Weighted clusters for the spin-1 bilinear-biquadratic model on the J₁–J₂ kagome lattice, J = (1, 0.2), b = 0.5

Spins 1 sit on the infinite J₁–J₂ kagome lattice. Its 2D cell has three sites (A1 to A3), and A2(1,−1) is A2 shifted by (1,−1) cells. Each cell's twelve bonds form two symmetry classes:
class 1, J₁ = 1: A1–A2, A1–A2(1,−1), A1–A3, A1–A3(0,−1), A2–A3, A2–A3(−1,0) (first neighbours, making a connected net)
class 2, J₂ = 0.2: A1–A2(1,0), A1–A2(0,−1), A1–A3(−1,0), A1–A3(1,−1), A2–A3(0,−1), A2–A3(−1,1) (second neighbours, making separate nets)
H = Σ J [Sᵢ·Sⱼ + b (Sᵢ·Sⱼ)²] counts each bond once, with b = 0.5 and ħ = 1. Bound the ground-state energy per site, e.

Bounds are rounded outwards (lower ones down, upper ones up). Unless stated otherwise, gaps and percentages come from the printed numbers.

Let c₁, c₂ be the means of ⟨S·S⟩ over each class and q₁, q₂ those of ⟨(S·S)²⟩ over each class. Then e = 2c₁ + 0.4 c₂ + q₁ + 0.2 q₂. One bond has S·S = −2, −1, 1 at total spin 0, 1, 2, with levels 0, −0.5, 1.5 in class 1; 0, −0.1, 0.3 in class 2. Term by term, e ≥ −2 × 0.5 − 2 × 0.1 = −1.2000.

Any state bounds e from above. These repeat a unit along the given cell vectors, perhaps with commuting or disjoint gates on top, so that interval arithmetic can evaluate them on the infinite lattice.
optimized unit | repeated by | e ≤
three unentangled spins | (1,0) (0,1) | 0.6353
one 10-site and one 8-site cluster | (3,−3) (1,1) | 0.3693
one 10-site and one 8-site cluster joined by five 3-site gates | (2,−2) (1,2) | 0.2822

For Anderson's cluster bound, spread one cell's total couplings, 6 for c₁, 1.2 for c₂, 3 for q₁ and 0.6 for q₂, over the matching terms in a cluster, to make an operator W. Averaged over its symmetry copies, ⟨W⟩ = 3e in the ground state, so e ≥ λ/3 for its lowest eigenvalue λ. The weights can be tuned, and other terms added with weights that cancel over equivalent places, since neither changes that average. These are six of 46 clusters tried with tuned weights, each the best trade-off of bound and simplicity in its size range, except III, picked as a weaker contrast:
I, A1 with three of its eight neighbours: A1, A2, A3(0,−1), A2(1,−1)
II, a class-1 bond with three of its eleven neighbours: A1, A2, A3, A3(−1,0), A3(0,−1)
III, a class-2 triangle with three of its 15 neighbours: A1, A2(1,0), A3(1,−1), A3, A1(1,0), A2(1,−1)
IV, a triangle with four of its 13 neighbours: A1, A3, A2(1,0), A2, A1(0,1), A1(1,0), A2(1,−1)
V, A1 with seven of its eight neighbours: A1, A2, A3(0,−1), A2(1,−1), A3, A2(0,−1), A3(−1,0), A2(1,0)
VI, A1 with its eight neighbours: A1, A2, A3, A3(0,−1), A2(1,−1), A2(1,0), A2(0,−1), A3(−1,0), A3(1,−1)

The table has certified lower bounds on e, with the number of free weights in brackets. The gap is from a row's best bound to the best trial state's energy, relative to 1.3178, that state's depth below the infinite-temperature energy 1.6.
cluster | sites | bonds by class | equal weights | tuned weights | added pair terms | added four-site terms | gap | seconds
I | 4 | 4+1 | −0.4234 | −0.2934 (6) | none free | none free | 44% | 0.1
II | 5 | 5+2 | −0.1741 | −0.0854 (4) | none free | none free | 28% | 0.2
III | 6 | 6+6 | −0.5506 | none free | none free | none free | 63% | 0.1
IV | 7 | 8+5 | −0.1393 | 0.0242 (12) | 0.0272 (14) | 0.0320 (24) | 19% | 1
V | 8 | 9+6 | −0.0901 | 0.0443 (26) | 0.0537 (42) | 0.0576 (154) | 17% | 44
VI | 9 | 10+8 | −0.0976 | 0.0549 (8) | 0.0630 (10) | not run | 17% | 2
On VI, tuned weights close 40% of the gap from −0.0976 and added pair terms 2.1%. The 5 sites of II beat the 6 of III by 0.4652.

Number the sites of VI from 1 to 9. Each row's terms share its weight evenly.
for | terms | equal weight | mean in a ground state of that W | tuned weight
c₁ | 1–2, 1–3, 1–4, 1–5 | 2.4 | −0.559 | 3.6803
c₁ | 2–3, 4–5 | 1.2 | −0.949 | 1.1299
c₁ | 2–8, 3–6, 4–7, 5–9 | 2.4 | −1.139 | 1.1898
c₂ | 1–6, 1–7, 1–8, 1–9 | 0.6 | 0.059 | 0.765
c₂ | 2–4, 3–5 | 0.3 | −0.589 | 0.4268
c₂ | 6–9, 7–8 | 0.3 | −1.399 | 0.0082
q₁ | 1–2, 1–3, 1–4, 1–5 | 1.2 | 1.166 | 1.6506
q₁ | 2–3, 4–5 | 0.6 | 1.636 | 0.5362
q₁ | 2–8, 3–6, 4–7, 5–9 | 1.2 | 1.790 | 0.8132
q₂ | 1–6, 1–7, 1–8, 1–9 | 0.3 | 1.140 | 0.4258
q₂ | 2–4, 3–5 | 0.15 | 1.674 | 0.2118
q₂ | 6–9, 7–8 | 0.15 | 2.399 | −0.0376
Equal weights let c₁ be −1.139 on 2–8 but −0.559 on the equivalent 1–2. Tuning gives these two terms the weights 0.30 and 0.92, and both means become −0.700 in a mixture of the tuned W's lowest states. For total Sᶻ = 1, 2, 3, 4, 5, W's lowest levels are 0.1649, 0.1649, 0.1649, 0.3221, 0.5894, and no other sector goes below the least of them. With these rounded weights, interval Cholesky factorization proves W ≥ 0.1648, so e ≥ 0.0549.

That optimum still tells apart operators that the lattice makes equivalent. Added terms equalize the sets (a) and (b) in turn.
set | added terms | mean just before its turn | weight
(a) | S·S on 2–5, 3–4 | 0.630 | −0.438
(a) | S·S on 2–6, 3–8, 4–9, 5–7 | 0.695 | 0.438
(b) | (S·S)² on 2–5, 3–4 | 1.157 | −0.377
(b) | (S·S)² on 2–6, 3–8, 4–9, 5–7 | 1.212 | 0.377
The twelve earlier weights are now 4.017, 0.951, 1.032, 1.146, 0.04, 0.014, 2.033, 0.363, 0.604, 0.621, 0.011, −0.032. With this rounding, W ≥ 0.1891, so e ≥ 0.0630, a gain of 0.0081. With unrounded weights, the two steps bring 50% and 50% of the gain.

So 0.0630 ≤ e ≤ 0.2822, which is 0.3531 to 0.5723 below the unentangled state's 0.6353. Diagonalizing 12 sites with periods (2,0) (0,2) gives an uncertified 0.0919.
uncertified mean | optimum of cluster VI | best trial state | difference × coefficient in e
c₁ | −0.6948 | −0.6208 | 0.1480
c₂ | −0.2586 | −0.2760 | −0.0070
q₁ | 1.2791 | 1.3515 | 0.0724
q₂ | 1.3856 | 1.4133 | 0.0055
The last column adds up to 0.2189, which differs from cluster VI's gap of 0.2192 owing to rounding.

Retuning cluster V, without added terms, at other values of b gives these bounds, beside its uncertified means:
b | e ≥ | c₁ | c₂ | q₁ | q₂
−0.1 | −2.0189 | −0.72 | −0.46 | 1.67 | 1.57
0.1 | −1.2750 | −0.73 | −0.39 | 1.47 | 1.47
0.3 | −0.5963 | −0.72 | −0.34 | 1.36 | 1.42
0.7 | 0.6526 | −0.66 | −0.24 | 1.21 | 1.35
0.9 | 1.2338 | −0.63 | −0.19 | 1.16 | 1.32
1.3 | 2.3223 | −0.53 | −0.07 | 1.07 | 1.18
Used as a trial state at another b, the original ground state has energy e + (2q₁ + 0.4 q₂)(b − 0.5), which can't be below that row's bound. Since e ≤ 0.2822, b = 1.3 gives 2q₁ + 0.4 q₂ ≥ (2.3223 − 0.2822)/0.8 ≥ 2.550 and b = −0.1 gives 2q₁ + 0.4 q₂ ≤ (−2.0189 − 0.2822)/(−0.6) ≤ 3.836.